Consistent marginals for a spin-½ Heisenberg strip with three sites, two triangles and two pentagons per cell

Each cell n ∈ ℤ has spins aₙ, bₙ and cₙ of length ½ (ħ = 1), and

H = Σₙ [aₙ·bₙ + aₙ·cₙ + aₙ·bₙ₊₁ + bₙ·cₙ + bₙ·bₙ₊₁ + cₙ·aₙ₊₂].

Bound the ground-state energy per cell, e, by requiring a cluster's density matrix to look translation invariant.

Gaps and percentages come from the printed, rounded numbers, unless stated otherwise.

On the consecutive sites a₁, b₁, c₁, a₂, b₂, c₂, a₃, b₃ (written a₁…b₃), sharing each term equally among its copies gives

K = (1/3) (a₁·b₁ + a₂·b₂ + a₃·b₃) + (1/2) (a₁·c₁ + a₂·c₂ + a₁·b₂ + a₂·b₃ + b₁·c₁ + b₂·c₂ + b₁·b₂ + b₂·b₃) + c₁·a₃,

whose translates add up to H. The lowest sectors of K begin at −1.931 for total spin 0 (14 multiplets), −1.925 for 1 (28) and −1.339 for 2 (20). The lowest is a root of 216λ³ + 504λ² + 156λ − 23. So e ≥ −1.931 (bounds are verified and rounded outwards). Averaged over translations, the true state has the same reduced density matrix (marginal) on a₁…b₂ and a₂…b₃, and minimizing ⟨K⟩ under that condition raises the bound to −1.764. To see what matters, each row below requires one more operator to have the same mean on all its copies in the cluster. Each was picked for its gain and simplicity, from up to 13 tried at that step. Any last rows that gained almost nothing are left out.

operator | copies' means in the previous optimal density matrix | e ≥ | part of the full gain so far | lost if only this row is dropped (from unrounded values)
aₙ·bₙ | −0.75, 0.25, −0.09 | −1.885 | 28% | 32%
cₙ·bₙ₊₁ | 0.14, 0.25 | −1.848 | 50% | 4%
(aₙ·bₙ₊₁)(cₙ·aₙ₊₁) | −0.02, −0.10 | −1.831 | 60% | under 0.1%
aₙ·cₙ | −0.25, −0.67 | −1.820 | 66% | 35%
aₙ·bₙ₊₁ | −0.32, −0.63 | −1.774 | 94% | 29%
cₙ·aₙ₊₁ | 0.100, 0.140 | −1.769 | 97% | 3%

The multipliers of these conditions add terms that cancel between translates. Rounded, they give the certificate

K′ = 0.56 a₁·b₁ + 0.4 a₂·b₂ + 0.04 a₃·b₃ + 0.9 a₁·c₁ + 0.1 a₂·c₂ + 0.88 a₁·b₂ + 0.12 a₂·b₃ + 0.5 b₁·c₁ + 0.5 b₂·c₂ + 0.5 b₁·b₂ + 0.5 b₂·b₃ + c₁·a₃ − 0.14 c₁·b₂ + 0.14 c₂·b₃ − 0.2 c₁·a₂ + 0.2 c₂·a₃.

The multiplier of (aₙ·bₙ₊₁)(cₙ·aₙ₊₁) rounds to zero. The lowest sectors of K′ begin at −1.768 for total spin 0, −1.771 for 1 and −1.734 for 2. So e ≥ −1.771. The last row's −1.769 uses the multipliers before rounding, and the full −1.764 uses all the conditions, in separate certificates.

Matrix-product states of bond dimension χ give e ≤ −1.233 (χ = 2), −1.452 (χ = 4), −1.547 (χ = 8), −1.566 (χ = 16) and −1.572 (χ = 32). The best product state found has −1.000, so the correlation energy is about 0.572. The table's three lower bounds impose no condition, equal means for the terms of H, and equal marginals. The gap from the third to −1.572 is given relative to the correlation energy.

best cluster tried of each length | states | no condition | terms of H | marginals | gap | time
c₁…b₃ | 64 | −2.649 | −2.323 | −2.323 | 131% | 0.05 s
a₁…a₃ | 128 | −2.119 | −1.875 | −1.870 | 52% | 0.07 s
a₁…b₃ | 256 | −1.931 | −1.784 | −1.764 | 34% | 0.1 s
c₁…b₄ | 512 | −1.839 | −1.745 | −1.696 | 22% | 0.08 s
c₁…c₄ | 1024 | −1.783 | −1.742 | −1.692 | 21% | 0.3 s
a₁…b₄ | 2048 | −1.820 | −1.714 | −1.692 | 21% | 0.9 s
a₁…c₄ | 4096 | −1.801 | −1.712 | −1.692 | 21% | 6 s

Hence −1.692 ≤ e ≤ −1.572. The lower bound comes from the marginals on a₁…c₄, by a separate certificate that is not printed. On a₁…c₄, operators outside H close 14% of the gap left at −1.712.

uncertified mean (a selection) | optimum on 8 spins | on 12 | trial state
aₙ·bₙ | 0.133 | 0.164 | 0.177
aₙ·cₙ | −0.294 | −0.397 | −0.374
aₙ·bₙ₊₁ | −0.545 | −0.330 | −0.363
bₙ·cₙ | −0.258 | −0.303 | −0.316
bₙ·bₙ₊₁ | −0.220 | −0.366 | −0.313
cₙ·aₙ₊₂ | −0.580 | −0.459 | −0.385
cₙ·bₙ₊₁ | 0.174 | 0.180 | 0.200
(aₙ·bₙ₊₁)(cₙ·aₙ₊₁) | −0.058 | −0.053 | −0.060

The optimum has entropy 2.33 bits on a₁…b₃ but 3.05 on a₁…b₂, a drop that no translation-invariant state can have. On a₁…c₄ the drop is 2.1 bits.